A Schur complement for the Bose–Hubbard model on a pentagon

The bonds ⟨ij⟩ are 1–2, 1–5, 2–3, 3–4, 4–5. N bosons have H = −Σ t(bᵢ†bⱼ + bⱼ†bᵢ) + Σ U nᵢ(nᵢ − 1)/2. Enclose the lowest eigenvalue E₀ for
  (a) N = 3; t = 1; U = 2
  (b) N = 3; t = 1; U = −2
  (c) N = 3; t = 1; U = 12

Bounds, including intermediate ones, are rounded outwards (lower ones down, upper ones up). Percentages come from the rounded numbers as printed.

(a) Use the symmetric wavefunction ψ of the N positions, labelled by the sites' occupations. A hop from a site with n bosons then carries a factor n. No off-diagonal element is positive, so by Perron–Frobenius some ground state is nonnegative and has every symmetry. Up to the site permutations (1 2 3 4 5) and (1 2)(3 5), the amplitudes (with their weights) are ψ₁ on 30000 (5), ψ₂ on 21000 (30), ψ₃ on 20100 (30), ψ₄ on 11100 (30), ψ₅ on 11010 (30). The weight w counts the configurations that share an amplitude, times N!/Π nᵢ!. H is symmetric for the squared norm Σ wψ², and ⟨H⟩ = Σ wψ(Hψ)/Σ wψ². On the amplitudes, H acts as
  (Hψ)₁ = 6ψ₁ − 6ψ₂
  (Hψ)₂ = −ψ₁ − ψ₃ − 2ψ₄
  (Hψ)₃ = −ψ₂ + ψ₃ − 2ψ₄ − 2ψ₅
  (Hψ)₄ = −2ψ₂ − 2ψ₃ − 2ψ₅
  (Hψ)₅ = −2ψ₃ − 2ψ₄ − 2ψ₅

Single out ψ₅, which has the lowest diagonal entry. Call its index a, and write Hₐₖ for the coefficient of ψₖ in (Hψ)ₐ. The block Q of the other amplitudes has no positive off-diagonal element. So for any positive vector u, it exceeds the diagonal matrix of the ratios dₖ = (Qu)ₖ/uₖ by a sum of squares. Eliminating those amplitudes then proves H ≥ E, if E is below every dₖ and Σₖ HₐₖHₖₐ/(dₖ − E) ≤ Hₐₐ − E. With u = (1, …, 1) the ratios are 0, −4, −2, −4, and E = −5.61 passes:
  4/(−2 + 5.61) + 4/(−4 + 5.61) ≤ 3.5926 ≤ −2 + 5.61 = 3.61.

With u = (4, 7, 8, 10) the ratios are −9/2, −32/7, −19/8, −3, and E = −5.22 passes:
  4/(−19/8 + 5.22) + 4/(−3 + 5.22) ≤ 3.2078 ≤ −2 + 5.22 = 3.22.

For an upper bound, ψ = (2, 4, 5, 6, 7) has Hψ = (−12, −19, −25, −32, −36) and ⟨H⟩ = (−120 − 2280 − 3750 − 5760 − 7560)/(20 + 480 + 750 + 1080 + 1470) = −1947/380 ≤ −5.1236. Second-order perturbation theory, Hₐₐ − Σₖ HₐₖHₖₐ/(Hₖₖ − Hₐₐ), gives −2 − 4/3 − 2 ≈ −5.333, provably too low.

Hence −5.22 ≤ E₀ ≤ −5.1236, a gap of 1.9% of the trial energy's depth below the best unsymmetrized configuration (at 0). Numerically (uncertified) E₀ ≈ −5.1285, so the lower bound has 95% of the slack.

(b) Now
  (Hψ)₁ = −6ψ₁ − 6ψ₂
  (Hψ)₂ = −ψ₁ − 4ψ₂ − ψ₃ − 2ψ₄
  (Hψ)₃ = −ψ₂ − 3ψ₃ − 2ψ₄ − 2ψ₅
  (Hψ)₄ = −2ψ₂ − 2ψ₃ − 2ψ₅
  (Hψ)₅ = −2ψ₃ − 2ψ₄ − 2ψ₅

Single out ψ₁. With u = (1, …, 1) the ratios are −7, −8, −6, −6, and E = −9.05 passes:
  6/(−7 + 9.05) ≤ 2.9269 ≤ −6 + 9.05 = 3.05.

With u = (5, 3, 3, 2) the ratios are −29/5, −8, −20/3, −8, and E = −8.36 passes:
  6/(−29/5 + 8.36) ≤ 2.3438 ≤ −6 + 8.36 = 2.36.

For an upper bound, ψ = (19, 7, 3, 3, 2) has Hψ = (−156, −56, −26, −24, −16) and ⟨H⟩ = (−14820 − 11760 − 2340 − 2160 − 960)/(1805 + 1470 + 270 + 270 + 120) = −6408/787 ≤ −8.1423. Second-order perturbation theory gives −6 − 3 = −9, provably too low.

Hence −8.36 ≤ E₀ ≤ −8.1423, a gap of 10% of the trial energy's depth below the best unsymmetrized configuration (at −6). Numerically E₀ ≈ −8.1470, so the lower bound has 98% of the slack.

(c) Now
  (Hψ)₁ = 36ψ₁ − 6ψ₂
  (Hψ)₂ = −ψ₁ + 10ψ₂ − ψ₃ − 2ψ₄
  (Hψ)₃ = −ψ₂ + 11ψ₃ − 2ψ₄ − 2ψ₅
  (Hψ)₄ = −2ψ₂ − 2ψ₃ − 2ψ₅
  (Hψ)₅ = −2ψ₃ − 2ψ₄ − 2ψ₅

Single out ψ₅. With u = (1, 1, 1, 3) the ratios are 30, 2, 4, −4/3, and E = −4 passes:
  4/(4 + 4) + 4/(−4/3 + 4) ≤ 2.0000 ≤ −2 + 4 = 2.

With u = (1, 4, 8, 23) the ratios are 12, −15/4, 19/4, −24/23, and E = −3.88 passes:
  4/(19/4 + 3.88) + 4/(−24/23 + 3.88) ≤ 1.8737 ≤ −2 + 3.88 = 1.88.

For an upper bound, ψ = (0, 1, 2, 6, 9) has Hψ = (−6, −4, −9, −24, −34) and ⟨H⟩ = (−120 − 540 − 4320 − 9180)/(30 + 120 + 1080 + 2430) = −236/61 ≤ −3.8688. Second-order perturbation theory gives −2 − 4/13 − 2 ≈ −4.308, provably too low.

Hence −3.88 ≤ E₀ ≤ −3.8688, a gap of 0.29% of the trial energy's depth below the best unsymmetrized configuration (at 0). Numerically E₀ ≈ −3.8735, so the lower bound has 58% of the slack.